Zero-point energy of HHgI with the exact kinetic energy

In HHgI, let ρ₁ and ρ₂ be the vectors from the central Hg to H and I, in units of 1.63 and 2.624 Å, and θ the angle between them. Put uᵢ = 1/|ρᵢ|, zᵢ = 1 − uᵢ and d = cos θ + 1. With the commonest isotopes and the centre of mass removed, in cm⁻¹,

H = −6.296∇₁² − 0.01929∇₂² − (0.1772∇₁ + 0.1101∇₂)² + V₁ + V₂ + (6.296u₁² + 0.01929u₂²)(2800d + 370d²) + W,
V₁ = 161000z₁² − 48000z₁³ + 20000z₁⁶,
V₂ = 274000z₂² − 459000z₂³ + 40000000z₂⁶,
W = 8800z₁z₂.

The potential was fitted to B3LYP/def2-TZVPP gradients near equilibrium, except for the sixth powers, which were added to keep each Vᵢ above most of its quadratic term. The rounded numbers define H. Bound the lowest of its levels E₀ ≤ E₁ ≤ … with zero angular momentum. All claims are about this model, not about experiment.

Bounds, including any figure marked "at least", are rounded outwards (lower ones down, upper ones up), and the coefficients of inequalities in the safe direction. Gaps and percentages come from the printed bounds.

Three steps lead to a solvable operator below H. The term with the sum of gradients is the central Hg atom's kinetic energy, which is nonnegative and is dropped. By Sturm's theorem V₁ ≥ 130000z₁² and V₂ ≥ 225000z₂². And completing squares, 8800z₁z₂ ≥ −903z₁² − 21500z₂².

At zero angular momentum ψ depends only on the lengths ρᵢ and on c = cos θ, and on ρ₁ρ₂ψ each −∇ᵢ² acts as −∂²/∂ρᵢ² + uᵢ²L², with L² = −∂_c(1 − c²)∂_c. What is left therefore separates, since both bonds see the same angular operator L² + 2800d + 370d². Its lowest levels λ are at least 74.46 and 223.9, as found in Legendre polynomials with the potential among high degrees replaced by its minimum.

Each bond is then a Kratzer problem k(−∂²/∂ρ² + λu²) + Dz², with levels D(1 − g/n²) for g = D/k and n = v + ½ + √(g + λ + ¼), v = 0, 1, …. For Hg–H, k = 6.296 and D = 130000 − 903 = 129097, so g ≈ 20504.6 and the lowest has n − √g ≈ 0.760632 and an energy of at least 1360.64. For Hg–I, k = 0.01929 and D = 225000 − 21500 = 203500, so g ≈ 1.05495×10⁷ and the lowest has n − √g ≈ 0.511501 and an energy of at least 64.07. Adding the two bonds' energies at the same λ, for quanta (v₁, v₂, angular), gives E₀ ≥ 1424.71 from (0, 0, 0), E₁ ≥ 1549.91 from (0, 1, 0), E₂ ≥ 1674.98 from (0, 2, 0) and E₃ ≥ 1799.94 from (0, 3, 0) (200 ms).

That bound on E₀ is 138.9 under the best upper bound below, or 8.9% of E₀. In the best trial state below (uncertified), the central atom's kinetic energy accounts for 23.1 of it, the lowered stretching curves for 103.8 and the cross terms for 6.5; the other 5.5 is gained by relaxing the state.

Temple's inequality needs a bound on E₁ above E₀ ≈ 1563.6, and 1549.91 is below it. Call the separable operator H₀. The levels of H₀ + t(H − H₀) rise with t, so a lower bound at one t holds at all larger t, and for H. If at some t a level's Ritz value is under the known bound on the next, Lehmann's method bounds that level and all lower ones from below. Starting from the separable state (0, 2, 0), with 520 functions (24 s):

t | known | Ritz value of the level beneath, at this t | new bounds
0.58 | E₂ ≥ 1674.98 | 1666.7 | E₁ ≥ 1666.6

Now take ρ₁^160.7 exp(−160ρ₁) ρ₂^2954.3 exp(−2953ρ₂) (1 − cos θ)^74 times a polynomial in ρ₁, ρ₂ and cos θ. All integrals are rational multiples of its norm (3.4 s). The Ritz energy ε is an upper bound, and with E₁ ≥ 1666.6 and the variance σ², Temple's lower bound is ε − σ²/(1666.6 − ε), provided that the denominator is positive.

degree | functions | ε | σ² | Temple's bound | gap/E₀
0 | 1 | 1564.0 | 950.9 | 1554.6 | 0.60%
2 | 10 | 1563.8 | 388.4 | 1559.9 | 0.25%
4 | 35 | 1563.633 | 1.360 | 1563.618 | 0.00096%
6 | 84 | 1563.63188 | 0.008483 | 1563.63179 | 5.8×10⁻⁶%
8 | 165 | 1563.63188 | 8.599×10⁻⁵ | 1563.63187 | 6.4×10⁻⁷%

So 1563.63187 ≤ E₀ ≤ 1563.63188 for HHgI. The harmonic frequencies of this H are 2018.5, 475.7, 475.7 and 185.3, and half their sum, 1577.6, is too high by at least 13. The best state has ⟨z₁⟩ = 0.0105, ⟨z₂⟩ = 0.000604 and ⟨d⟩ = 0.013, uncertified.

Gaps and ratios use the printed bounds unless stated. Intermediate decimals and uncertified values are each rounded from full precision, but the half sum and the gain from relaxing use the printed ones. The final lower bound is the row of degree 8.